Chiral Rabi model with a Kerr term: lowest level of a sector

A doublet (σz = ±1, σ₊ = σ₋† = |↑⟩⟨↓|) couples to untruncated oscillators a and b. In units of a's quantum,
H = a†a + b†b + 0.1σz + 0.2a†²a² + 1.5(aσ₊ + a†σ₋) + 1.5(b†σ₊ + bσ₋).
Enclose the lowest energy E among the states that H connects to |0,0,↓⟩ (no quanta in a, none in b).

Bounds are rounded outwards (lower ones down, upper ones up). Gaps, misses and percentage errors come from the printed numbers.

aσ₊ annihilates |0,0,↓⟩, and b†σ₊ and a†σ₋ alternately generate |0,0,↓⟩, |0,1,↑⟩, |1,1,↓⟩, |1,2,↑⟩, |2,2,↓⟩, …. In this chain d(n) = ⟨n|H|n⟩ and β(n) = ⟨n−1|H|n⟩², counting sites from 0.
|j,j,↓⟩: d(2j) = j + j − 0.1 + 0.2j(j−1) = 0.2j² + 1.8j − 0.1, β(2j) = 2.25j.
|j,j+1,↑⟩: d(2j+1) = j + (j+1) + 0.1 + 0.2j(j−1) = 0.2j² + 1.8j + 1.1, β(2j+1) = 2.25(j+1).
Thus d = −0.1, 1.1, 1.9, 3.1, 4.3, 5.5, 7.1, 8.3, … and β = 0, 2.25, 2.25, 4.5, 4.5, 6.75, 6.75, 9, ….

For any weight q > 0, a link can lower the energy by at most qψ(n)² + (β/q)ψ(n−1)², by a completed square. So H ≥ diag R, with R(n) = d(n) − q(n) − β(n+1)/q(n+1) and q(0) = 0. The weights q(2j) = 2j and q(2j+1) = 1.5(j+1) give
R(2j) = 0.2j² + 1.8j − 0.1 − 2j − 1.5 = 0.2j² − 0.2j − 1.6,
R(2j+1) = 0.2j² + 1.8j + 1.1 − 1.5(j+1) − 1.125 = 0.2j² + 0.3j − 1.525.
So R = −1.6, −1.525, −1.6, −1.025, −1.2, … and E ≥ R(0) = −1.6.

Now keep sites 0 to 7 exact. For the tail, q(2j) = 1.5j and q(2j+1) = 1.5(j+1) give
R(2j) = 0.2j² + 1.8j − 0.1 − 1.5j − 1.5 = 0.2j² + 0.3j − 1.6,
R(2j+1) = 0.2j² + 1.8j + 1.1 − 1.5(j+1) − 1.5 = 0.2j² + 0.3j − 1.9.
Beyond site 7, R(n) ≥ R(9) = 2.5 ≥ x = −1.518, so there the pivots of H − x, eliminated inwards by p(n) = d(n) − x − β(n+1)/p(n+1), are at least q(n). From q(8) = 6, rounding down:
p(7): 9.818 − 9/6 → 8.318
p(6): 8.618 − 9/8.318 → 7.536
p(5): 7.018 − 6.75/7.536 → 6.122
p(4): 5.818 − 6.75/6.122 → 4.715
p(3): 4.618 − 4.5/4.715 → 3.663
p(2): 3.418 − 4.5/3.663 → 2.189
p(1): 2.618 − 2.25/2.189 → 1.59
p(0): 1.418 − 2.25/1.59 → 0.002
All are positive, so E ≥ −1.518. The state ψ = (50, −47, 32, −19, 8, −4, 1) has Σψ² = 6175 and Σdψ² = −250 + 2429.9 + 1945.6 + 1119.1 + 275.2 + 88 + 7.1 = 5614.9, and the links subtract 2(2350√2.25 + 1504√2.25 + 608√4.5 + 152√4.5 + 32√6.75 + 4√6.75) ≥ 14973.4, so ⟨H⟩ ≤ (5614.9 − 14973.4)/6175 ≤ −1.515.

The coupling lowers the level by S = d(0) − E ≈ 1.42. Each row is a separate certificate, whose pivots keep more digits than the worked ones.
last site kept | lower (pivots) | upper (chain cut there) | gap/S | time
1 | −1.76 | −1.11 | 0.46 | 3 ms
2 | −1.58 | −1.36 | 0.15 | 3 ms
4 | −1.522 | −1.506 | 0.011 | 3 ms
6 | −1.51677 | −1.51643 | 2.4e-4 | 3 ms
8 | −1.5166408 | −1.5166378 | 2.1e-6 | 4 ms
10 | −1.516639529 | −1.516639516 | 9.2e-9 | 4 ms

The bound −1.6 misses by 5.9% of S, of which 81% is ⟨R⟩ − R(0) and 19% the dropped squares. Uncertified, ⟨a†a⟩ ≈ 0.253, ⟨b†b⟩ ≈ 0.670 and ⟨σz⟩ ≈ −0.165.

Second-order perturbation theory about site 0 gives −0.1 − 2.25/1.2 ≈ −1.975, which is too low by 32% of S. Fourth order adds (2.25/1.2²)(2.25/1.2 − 2.25/2) ≈ 1.172, and the sum, −0.803, is too high by 50% of S.

With the couplings scaled by λ, new round weights, and the miss and S taken from each row's upper bound:
λ | bound from the least R | E | its miss/S
0.25 | −0.2438 | [−0.2131, −0.2130] | 27%
0.5 | −0.5500 | [−0.5175, −0.5174] | 7.8%
1.5 | −3.425 | [−2.926, −2.925] | 18%
2 | −5.200 | [−4.693, −4.692] | 11%
3 | −9.700 | [−9.102, −9.101] | 6.7%